Weighted clusters for the spin-1/2 ring-exchange model on the J₁–J₂–J₃ honeycomb lattice, J = (1, 0.5, 1), K = 0.2

Spins 1/2 sit on the infinite J₁–J₂–J₃ honeycomb lattice. Its 2D cell has two sites (A1, A2), and A2(−1,0) is A2 shifted by (−1,0) cells. Each cell's twelve bonds form three symmetry classes:
class 1, J₁ = 1: A1–A2, A1–A2(−1,0), A1–A2(0,−1) (first neighbours, making a connected net)
class 2, J₂ = 0.5: A1–A1(1,0), A1–A1(0,1), A1–A1(1,−1), A2–A2(1,0), A2–A2(0,1), A2–A2(1,−1) (second neighbours, making separate nets)
class 3, J₃ = 1: A1–A2(1,−1), A1–A2(−1,1), A1–A2(−1,−1) (third neighbours, making separate nets)
H = Σ J Sᵢ·Sⱼ + K Σ R counts each bond once, with K = 0.2 and ħ = 1. Each cell has a term R on the rings A1–A1(1,−1)–A1(1,0)–A2, A1–A1(1,−1)–A2(1,−1)–A1(1,0), A1–A1(1,0)–A1(1,−1)–A2(0,−1), A1–A2(−1,0)–A2(−1,−1)–A2(0,−1), A1–A2(−1,0)–A2(−1,1)–A2 and A1–A2(0,−1)–A2(1,−1)–A2. It is the cyclic permutation of the four spins plus its inverse. Bound the ground-state energy per site, e.

Bounds are rounded outwards (lower ones down, upper ones up), and a tiny safety margin can shift even round values. Gaps and percentages come from the printed numbers.

Let c₁, c₂, c₃ be the means of ⟨S·S⟩ over each class and r that of ⟨R⟩ over the rings. Then e = 1.5 c₁ + 1.5 c₂ + 1.5 c₃ + 0.6 r. One bond has S·S = −3/4, 1/4 at total spin 0, 1, with levels −0.75, 0.25 in classes 1 and 3; −0.375, 0.125 in class 2. R lies between −2 and 2. Term by term, e ≥ −3 × 0.75 − 3 × 0.375 − 3 × 0.4 = −4.5750.

Any state bounds e from above. These repeat a unit along the given cell vectors, perhaps with commuting or disjoint gates on top, so that interval arithmetic can evaluate them on the infinite lattice.
optimized unit | repeated by | e ≤
eight unentangled spins | (2,0) (0,2) | −0.5083
one 16-site cluster | (3,−2) (1,2) | −0.8260
one 16-site and one 4-site cluster joined by five 4-site gates | (4,−2) (1,2) | −0.8794

For Anderson's cluster bound, spread one cell's total couplings, 3 for c₁, 3 for c₂, 3 for c₃ and 1.2 for r, over the matching terms in a cluster, to make an operator W. Averaged over its symmetry copies, ⟨W⟩ = 2e in the ground state, so e ≥ λ/2 for its lowest eigenvalue λ. The weights can be tuned, and other terms added with weights that cancel over equivalent places, since neither changes that average. These are six of 50 clusters tried with tuned weights, each the best trade-off of bound and simplicity in its size range, except IV, picked as a weaker contrast:
I, a 5-site simplex with one of its 19 neighbours: A1, A2, A1(1,0), A2(0,−1), A2(1,−1), A2(1,−2)
II, a triangle with five of its 16 neighbours: A1, A2, A1(1,0), A1(0,1), A2(1,0), A2(−1,0), A1(1,1), A1(−1,1)
III, a tetrahedron with seven of its 20 neighbours: A1, A2, A1(1,0), A1(1,−1), A1(0,1), A2(0,1), A2(−1,1), A2(1,0), A2(−1,0), A1(1,1), A1(−1,1)
IV, a 6-site simplex with six of its 18 neighbours: A1, A2, A1(1,0), A2(0,−1), A1(1,−1), A2(1,−1), A1(0,1), A1(0,−1), A2(1,0), A2(−1,0), A1(2,−1), A2(1,−2)
V, A1 with its twelve neighbours: A1, A2, A2(−1,0), A2(0,−1), A2(1,−1), A2(−1,1), A2(−1,−1), A1(1,0), A1(−1,0), A1(0,1), A1(0,−1), A1(1,−1), A1(−1,1)
VI, a square with twelve of its 24 neighbours: A1, A1(1,0), A2(0,1), A2(−1,1), A2, A1(0,1), A1(1,−1), A2(−1,2), A2(1,0), A2(−1,0), A1(1,1), A1(−1,1), A2(0,−1), A1(0,2), A2(1,−1), A1(−1,2)

The table has certified lower bounds on e, with the number of free weights in brackets. The gap is from a row's best bound to the best trial state's energy, relative to 1.0294, that state's depth below the infinite-temperature energy 0.15.
cluster | sites | bonds by class | equal weights | tuned weights | added pair terms | added four-site terms | gap | seconds
I | 6 | 4+6+2 | −1.9192 | −1.8751 (4) | none free | −1.8751 (5) | 97% | 0.1
II | 8 | 7+9+4 | −1.5515 | −1.3898 (9) | −1.3823 (10) | −1.3356 (30) | 44% | 0.3
III | 11 | 11+16+7 | −1.3600 | −1.1648 (22) | −1.1600 (30) | not run | 27% | 1
IV | 12 | 12+18+9 | −1.9393 | −1.5861 (3) | none free | −1.2733 (13) | 38% | 0.8
V | 13 | 15+21+9 | −1.1808 | −1.0836 (10) | −1.0787 (13) | −1.0051 (160) | 12% | 45
VI | 16 | 19+28+12 | −1.2091 | −1.0459 (21) | −1.0444 (32) | not run | 16% | 29
On V, tuned weights close 32% of the gap from −1.1808, added pair terms 1.6% and added four-site terms 24%. The 11 sites of III beat the 12 of IV by 0.1133.

Number the sites of II from 1 to 8. Each row's terms share its weight evenly.
for | terms | equal weight | mean in a ground state of that W | tuned weight
c₁ | 1–2, 2–3 | 6/7 | −0.191 | 1.57
c₁ | 1–6, 3–5 | 6/7 | 0.113 | 0.28
c₁ | 2–4 | 3/7 | 0.113 | 1.19
c₁ | 5–7, 6–8 | 6/7 | −0.237 | −0.04
c₂ | 1–3 | 1/3 | −0.098 | 0.36
c₂ | 1–4, 3–4 | 2/3 | −0.002 | 0.49
c₂ | 1–8, 3–7 | 2/3 | −0.581 | −0.09
c₂ | 2–5, 2–6 | 2/3 | −0.321 | 1.45
c₂ | 4–7, 4–8 | 2/3 | −0.020 | 0.79
c₃ | 2–7, 2–8 | 1.5 | 0.081 | 1.65
c₃ | 4–5, 4–6 | 1.5 | −0.410 | 1.35
r | 4–7–3–2, 8–1–2–4 | 0.6 | −1.388 | 0.53
r | 4–3–5–7, 8–4–1–6 | 0.6 | −1.511 | 0.67
Equal weights let c₂ be −0.581 on 1–8 but −0.002 on the equivalent 1–4. Tuning gives these two terms the weights −0.045 and 0.25, and both means become −0.076 in a mixture of the tuned W's lowest states. For total Sᶻ = 0, 1, 2, 3, 4, W's lowest levels are −2.7809, −2.7809, −2.5879, −0.7119, 4.6500. With these rounded weights, interval Cholesky factorization proves W ≥ −2.7809, so e ≥ −1.3905. The table's −1.3898 comes from a separate certificate, with the weights tuned to seven decimals.

That optimum still tells apart operators that the lattice makes equivalent. Added terms equalize the set below.
added terms | mean beforehand | weight
S·S on 5–6 | 0.029 | 0.23
S·S on 7–8 | −0.095 | −0.23
The 13 earlier weights are now 1.65, 0.201, 1.296, −0.147, 0.349, 0.434, −0.105, 1.526, 0.796, 1.612, 1.388, 0.545, 0.655. With this rounding, W ≥ −2.7651, so e ≥ −1.3826, a gain of 0.0079. The table's −1.3823 comes from a separate certificate, with the weights tuned to seven decimals.

The best lower bound is the table's entry for V with added four-site terms, whose certificate isn't printed. So −1.0051 ≤ e ≤ −0.8794, which is 0.3711 to 0.4968 below the unentangled state's −0.5083. Diagonalizing 20 sites with periods (4,−2) (1,2) gives an uncertified −0.9660.
uncertified mean | optimum of cluster V | best trial state | difference × coefficient in e
c₁ | −0.2686 | −0.3488 | −0.1203
c₂ | 0.0629 | 0.1497 | 0.1302
c₃ | −0.1445 | −0.1376 | 0.0104
r | −0.7994 | −0.6238 | 0.1054
The last column adds up to 0.1257, which is cluster V's gap.

Retuning cluster V, without added terms, at other values of K gives these bounds, beside its uncertified means:
K | e ≥ | c₁ | c₂ | c₃ | r
−0.4 | −1.2751 | 0.25 | 0.25 | 0.25 | 2.00
−0.2 | −0.6650 | −0.13 | 0.06 | −0.32 | 0.15
0 | −0.6691 | −0.12 | 0.05 | −0.37 | −0.22
0.4 | −1.6525 | −0.17 | −0.04 | −0.12 | −0.97
0.6 | −2.2371 | −0.17 | −0.04 | −0.10 | −0.98
1 | −3.4154 | −0.17 | −0.05 | −0.09 | −0.98
Used as a trial state at another K, the original ground state has energy e + (3r)(K − 0.2), which can't be below that row's bound. Since e ≤ −0.8794, K = 1 gives r ≥ (−3.4154 + 0.8794)/2.4 ≥ −1.057 and K = 0 gives r ≤ (−0.6691 + 0.8794)/(−0.6) ≤ −0.350.